Choosing moments to bound the energy of a C₈H₈ hydrocarbon with one triangle in the Hubbard model

The molecule is C₈H₈, with the SMILES C=CC1=C(C=C)C1=C. Its eight carbons, numbered in that order, have one π orbital each, and the eight bonds are 1–2–3–4–5–6, 7–8, 3–7 and 4–7. The Hamiltonian is H = −Σ tᵢⱼhᵢⱼ + U Σ nᵢ↑nᵢ↓, where hᵢⱼ = Σσ (c†ᵢσ cⱼσ + h.c.) hops along a bond. The hopping tᵢⱼ is 0.9 on 2–3, 3–7, 4–5 and 4–7, and 1.1 on the other bonds, with U = 3.

E₀ is the lowest energy of this finite lattice model with eight π electrons. Which of 10 families of constraints raise a lower bound on it most?

Bounds are rounded outwards (lower ones down, upper ones up), and in the table of candidates, shares between 1.5% and 2% are rounded down. Unless stated otherwise, gaps and percentages come from the printed numbers.

The Hückel levels are −2.390, −1.283, −1.100, −0.341, 0.573, 1.100, 1.631 and 1.810, so eight free electrons close a shell below a gap of 0.914, at a total of −10.23. With the interaction, the best determinant found, which breaks spin symmetry with |n↑ − n↓| up to 0.72, gives E₀ ≤ −4.5352, and a Lanczos vector of spin 0 over 4900 determinants gives E₀ ≤ −5.6474. Their difference, 1.1122, serves as the correlation energy.

A ground state makes the matrix ⟨A†B⟩ positive semidefinite for A, B in any list of operators, and has ⟨A†(Σnᵢ − 8)⟩ = 0, so the least ⟨H⟩ under these conditions is a lower bound. The first list has 1, cᵢσ, nᵢ, nᵢ↑nᵢ↓, cᵢ↑cᵢ↓, the spins Sᵢ and their adjoints. Averaging over spin rotations and the symmetry (1↔6, 2↔5, 3↔4) leaves 119 unknown moments, and the bound is −10.0146. No state has the optimal moments found. They make atom 2 empty, single and double with probabilities p₀ = 0.000, p₁ = 1.000 and p₂ = 0.000, for which Cauchy–Schwarz limits √(⟨h₁₂⟩² + ⟨h₂₃⟩²) to √(8p₁)(√p₀ + √p₂) = 0.00, yet they have √(1.758² + 0.860²) = 1.96.

At atom 3 the equations of motion are
  [c₃↑, H] = −0.9c₂↑ − 1.1c₄↑ − 0.9c₇↑ + 3n₃↓c₃↑,
  [n₃↓c₃↑, H] = 3n₃↓c₃↑ − 0.9(n₃↓c₂↑ − S⁻₃c₂↓ + c†₂↓c₃↑c₃↓) − 1.1(n₃↓c₄↑ − S⁻₃c₄↓ + c†₄↓c₃↑c₃↓) − 0.9(n₃↓c₇↑ − S⁻₃c₇↓ + c†₇↓c₃↑c₃↓).
They suggest some of these 10 candidates, each taken together with adjoints, spin-rotated images and i ↔ j:
- Hubbard operators: nᵢ↓cᵢ↑ on the 8 atoms
- bond hops: c†ᵢσ cⱼσ′ on the 8 bonds
- bond pairs: cᵢσ cⱼσ′ on the 8 bonds
- spin-dressed electrons: Sᶻᵢcⱼ↑ + S⁻ᵢcⱼ↓ on the 8 bonds
- charge-dressed electrons: nᵢcⱼ↑ on the 8 bonds
- exchange operators: Sᵢ·Sⱼ on the 8 bonds
- assisted hops: Σσ (nᵢ,−σ − ½)c†ᵢσ cⱼσ on the 8 bonds
- distant spin dressings: Sᶻᵢcₖ↑ + S⁻ᵢcₖ↓ on the 8 pairs i, k two bonds apart
- distant pairs: cᵢσ cₖσ′ on the 8 pairs i, k two bonds apart
- three-site operators: the spin-½ parts of c†cc, one factor per atom, on the 9 connected triples

Each round tries every candidate left. The table gives the share of the remaining gap that it closes, and the best is kept. A row ends when its family is kept. We stop after six rounds. Figures for sets whose bounds aren't printed use unrounded values.

candidate | round 1 | round 2 | round 3 | round 4 | round 5 | round 6
Hubbard operators | 89% | 16% | 27% | 46%
bond hops | 90%
bond pairs | 60% | 24% | 8% | 10% | 7% | 5%
spin-dressed electrons | 0% | 22% | 35%
charge-dressed electrons | 69% | 2% | 0% | 19% | 12% | 39%
exchange operators | 0% | 1.6% | 15% | 31% | 11% | 6%
assisted hops | 59% | 31%
distant spin dressings | 0% | <0.1% | 1% | 10% | 37% | 39%
distant pairs | 1% | 1% | 9% | 5% | 0% | 0%
three-site operators | 0% | 3% | 0% | 28% | 45%

round | added | moments | largest block | seconds for the kept set | E₀ ≥ | gap/correlation energy
1 | bond hops | 255 | 19 | 0.2 | −6.0693 | 38%
2 | assisted hops | 562 | 37 | 0.5 | −5.9367 | 26%
3 | spin-dressed electrons | 641 | 37 | 0.6 | −5.8367 | 17%
4 | Hubbard operators | 697 | 37 | 0.8 | −5.7492 | 9.2%
5 | three-site operators | 1503 | 46 | 6.7 | −5.7035 | 5.0%
6 | distant spin dressings | 1901 | 54 | 13 | −5.6815 | 3.1%

The spin-dressed electrons work together with the bond hops: they raise the bound by under 0.001 in round 1, but by 0.093 in round 2. Once the bond hops are in, the gain from Hubbard operators falls from 3.873 to 0.068. Leaving one family out of the final set multiplies its gap by 1.10 (bond hops), 1.05 (assisted hops), 3.7 (spin-dressed electrons), 3.6 (Hubbard operators), 1.88 (three-site operators) and 1.65 (distant spin dressings).

Here are some uncertified moments of the optima found, beside the symmetry-averaged trial state's. Some spin correlations are left out.

moment | round 1 | round 2 | round 6 | trial state
⟨n₁⟩ | 1.001 | 0.996 | 0.995 | 0.995
⟨n₂⟩ | 1.014 | 1.009 | 1.000 | 1.000
⟨n₃⟩ | 0.956 | 0.961 | 0.953 | 0.951
⟨n₇⟩ | 0.986 | 1.003 | 1.019 | 1.021
⟨n₈⟩ | 1.072 | 1.066 | 1.083 | 1.087
⟨n₁↑n₁↓⟩ | 0.109 | 0.109 | 0.108 | 0.110
⟨n₂↑n₂↓⟩ | 0.128 | 0.130 | 0.131 | 0.131
⟨n₃↑n₃↓⟩ | 0.103 | 0.111 | 0.121 | 0.124
⟨n₇↑n₇↓⟩ | 0.125 | 0.139 | 0.150 | 0.152
⟨n₈↑n₈↓⟩ | 0.149 | 0.150 | 0.165 | 0.169
⟨h₁₂⟩ | 1.461 | 1.471 | 1.534 | 1.563
⟨h₂₃⟩ | 0.868 | 0.865 | 0.693 | 0.648
⟨h₃₄⟩ | 1.219 | 1.243 | 1.379 | 1.423
⟨h₃₇⟩ | 0.689 | 0.616 | 0.517 | 0.497
⟨h₇₈⟩ | 1.430 | 1.490 | 1.559 | 1.580
⟨S₁·S₂⟩ | – | – | −0.502 | −0.515
⟨S₂·S₃⟩ | – | – | −0.115 | −0.094
⟨S₃·S₄⟩ | – | – | −0.386 | −0.398
⟨S₃·S₇⟩ | – | – | −0.031 | −0.024
⟨S₇·S₈⟩ | – | – | −0.492 | −0.500

With the multipliers checked in interval arithmetic, the families kept give −5.6815 ≤ E₀ ≤ −5.6474. For other values of U, here is the bracket with the first list and Hubbard operators, and the share of it that one more family closes.

U | 1 | 2 | 4 | 8 | 16
E₀ ≤ | −8.366 | −6.846 | −4.725 | −2.720 | −1.421
E₀ ≥ | −8.455 | −7.144 | −5.354 | −3.438 | −1.923
bond hops | 7% | 25% | 28% | 24% | 17%
bond pairs | 0% | 0% | 0% | 0.2% | 2%
spin-dressed electrons | 68% | 70% | 70% | 75% | 80%
charge-dressed electrons | 37% | 31% | 25% | 23% | 19%
exchange operators | 0% | 0% | 0% | 0% | 0%
assisted hops | 0% | 0.2% | 0.3% | 4% | 9%
distant spin dressings | 41% | 36% | 26% | 18% | 9%
distant pairs | 0% | 0% | 0% | 0% | 0%
three-site operators | 26% | 25% | 19% | 13% | 6%